Young-diagram inequalities for the SU(3) chain of edge-sharing pentagons

For each n ∈ ℤ, the sites aₙ, bₙ and cₙ have three states (colours), P swaps two sites, and

H = Σₙ [4 P(aₙ, bₙ₊₁) + 3 [P(bₙ, cₙ) + P(cₙ, aₙ₊₁)] + 2 P(aₙ, bₙ)].

Bound the ground-state energy per cell, e, in exact rationals.

Bounds and percentage ranges are rounded outwards (lower ends down, upper ends up), but values after ≈ are rounded to the nearest. The gap and percentages come from the printed bounds.

Averaged over n, let x = ⟨P(aₙ, bₙ₊₁)⟩, y = ⟨P(bₙ, cₙ) + P(cₙ, aₙ₊₁)⟩/2 and z = ⟨P(aₙ, bₙ)⟩, so that e = 4x + 6y + 2z. A block here is two groups of sites, with one coupling inside each and one between them. The sum P(A) of all swaps in a group equals Σ(column − row) over the boxes of its Young diagram, which has at most three rows and is written by row lengths. The swaps across are P(A; B) = P(A ∪ B) − P(A) − P(B), and α⊗β → γ gives the diagrams of A, B and A ∪ B. A block's lowest level, averaged over its images under the lattice's symmetries, is a linear inequality on the means, and a linear program combines these.

Single bonds give x ≥ −1, y ≥ −1 and z ≥ −1, so e ≥ −4 − 6 − 2 = −12. Such blocks of three gain nothing in x, y and z alone.

Blocks of four sites:
- P(a₁, a₂, c₂; b₂) is least for [21]⊗[1] → [211], at −2 − 0 = −2, so x + y + z ≥ −2 (the last optimum had −3).
Then e = 2x + 2(x + y + z) + 4y ≥ −2 − 4 − 4 = −10. An optimal point is x = −1, y = −1, z = 0. Such blocks of five or six gain nothing in x, y and z alone.

Bring in the uncoupled p = ⟨P(bₙ, aₙ₊₁)⟩, which must cancel in the end:
- P(a₁, a₂, c₂, a₃; b₂) is least for [22]⊗[1] → [221], at −2 − 0 = −2, tied with [31]⊗[1] → [311], so x + y + z + p ≥ −2.
- 2P(b₁, a₂; c₁) − P(b₁, a₂) is least for [11]⊗[1] → [111], at 2(−3 + 1) − (−1) = −3, tied with [2]⊗[1] → [21], so 4y − p ≥ −3.
Then e = 2x + (x + y + z) + (x + y + z + p) + (4y − p) ≥ −2 − 2 − 2 − 3 = −9. An optimal point is x = −1, y = −3/4, z = −1/4, p = 0.

Bring in the uncoupled q = ⟨P(aₙ, cₙ₊₁) + P(cₙ, bₙ₊₂)⟩/2, which must cancel in the end:
- P(c₁, b₂, b₃, c₃; a₂) is least for [22]⊗[1] → [221], at −2 − 0 = −2, tied with [31]⊗[1] → [311], so x + y + z + q ≥ −2.
- 2P(a₁, c₂; b₂) − P(a₁, c₂) is least for [11]⊗[1] → [111], at 2(−3 + 1) − (−1) = −3, tied with [2]⊗[1] → [21], so 2x + 2y − q ≥ −3.
Then e = (1/2)(x + y + z) + (1/2)(x + y + z + p) + (x + y + z + q) + (2x + 2y − q) + (1/2)(4y − p) ≥ −1 − 1 − 2 − 3 − 3/2 = −17/2 = −8.5. An optimal point is x = −3/4, y = −3/4, z = −1/2, p = 0, q = 0.

All two-group blocks of up to six among nine consecutive sites (ordered a₁, b₁, c₁, a₂, …), with 16 unknowns, give e ≥ −8.3405 from 11 inequalities, a separate certificate that is not printed. The uncoupled p and q were picked with hindsight, by trying subsets of the means in this program's certificate.

From above, take products of antisymmetrized blocks. A swap is −1 inside one, and between blocks its mean is the chance of equal colours. Periods of 1, 2, 3 and 4 cells were searched.
- Single sites, repeated every cell: give colour 1 to a₁, colour 2 to b₁ and colour 3 to c₁. Then x = 0, y = 0 and z = 0, so e ≤ 0.
- Pairs, repeated every two cells: antisymmetrize a₁b₂ in colours {1, 2} and a₂b₃ in colours {1, 3}; give colour 2 to c₁ and colour 3 to c₂. Then x = −1, y = 0 and z = 1/4, so e ≤ −7/2 = −3.5.
- Up to three sites, repeated every cell: antisymmetrize a₁b₂c₂ in a singlet. Then x = −1, y = (−1 + 1/3)/2 = −1/3 and z = 1/3, so e ≤ −16/3 ≈ −5.3333.

Numerically, weighted clusters of 9 sites certify e ≥ −7.505 (0.6 s for the best cluster tried), and a matrix-product state of bond dimension 32 certifies e ≤ −6.659 (3 s). The gap between the rational bounds −8.3405 (from all two-group blocks) and −16/3 is 3.01, about 28% of the best upper bound's depth below the infinite-temperature energy of 4. By the numerical bounds, the rational lower bound's own error is 27 to 56% of that gap.

The matrix-product state has x = −0.753, y = −0.603, z = −0.015, p = 0.282 and q = −0.010 (uncertified). Its excess over −17/2, which includes its own error, is the sum of each inequality's slack times its multiplier:

inequality | slack | multiplier | product
x + y + z ≥ −2 | 0.629 | 1/2 | 0.315
x + y + z + p ≥ −2 | 0.911 | 1/2 | 0.456
x + y + z + q ≥ −2 | 0.619 | 1 | 0.619
2x + 2y − q ≥ −3 | 0.298 | 1 | 0.298
4y − p ≥ −3 | 0.306 | 1/2 | 0.153

These products, from the rounded means, add up to 1.841.

With coupling J on the z bonds, e = 4x + 6y + Jz. Leaving out the uncoupled pairs, the inequalities above give:

J | optimal x, y, z | e ≥
0 to 4 | −1, −1, 0 | −10
4 to 16 | 0, −1, −1 | −6 − J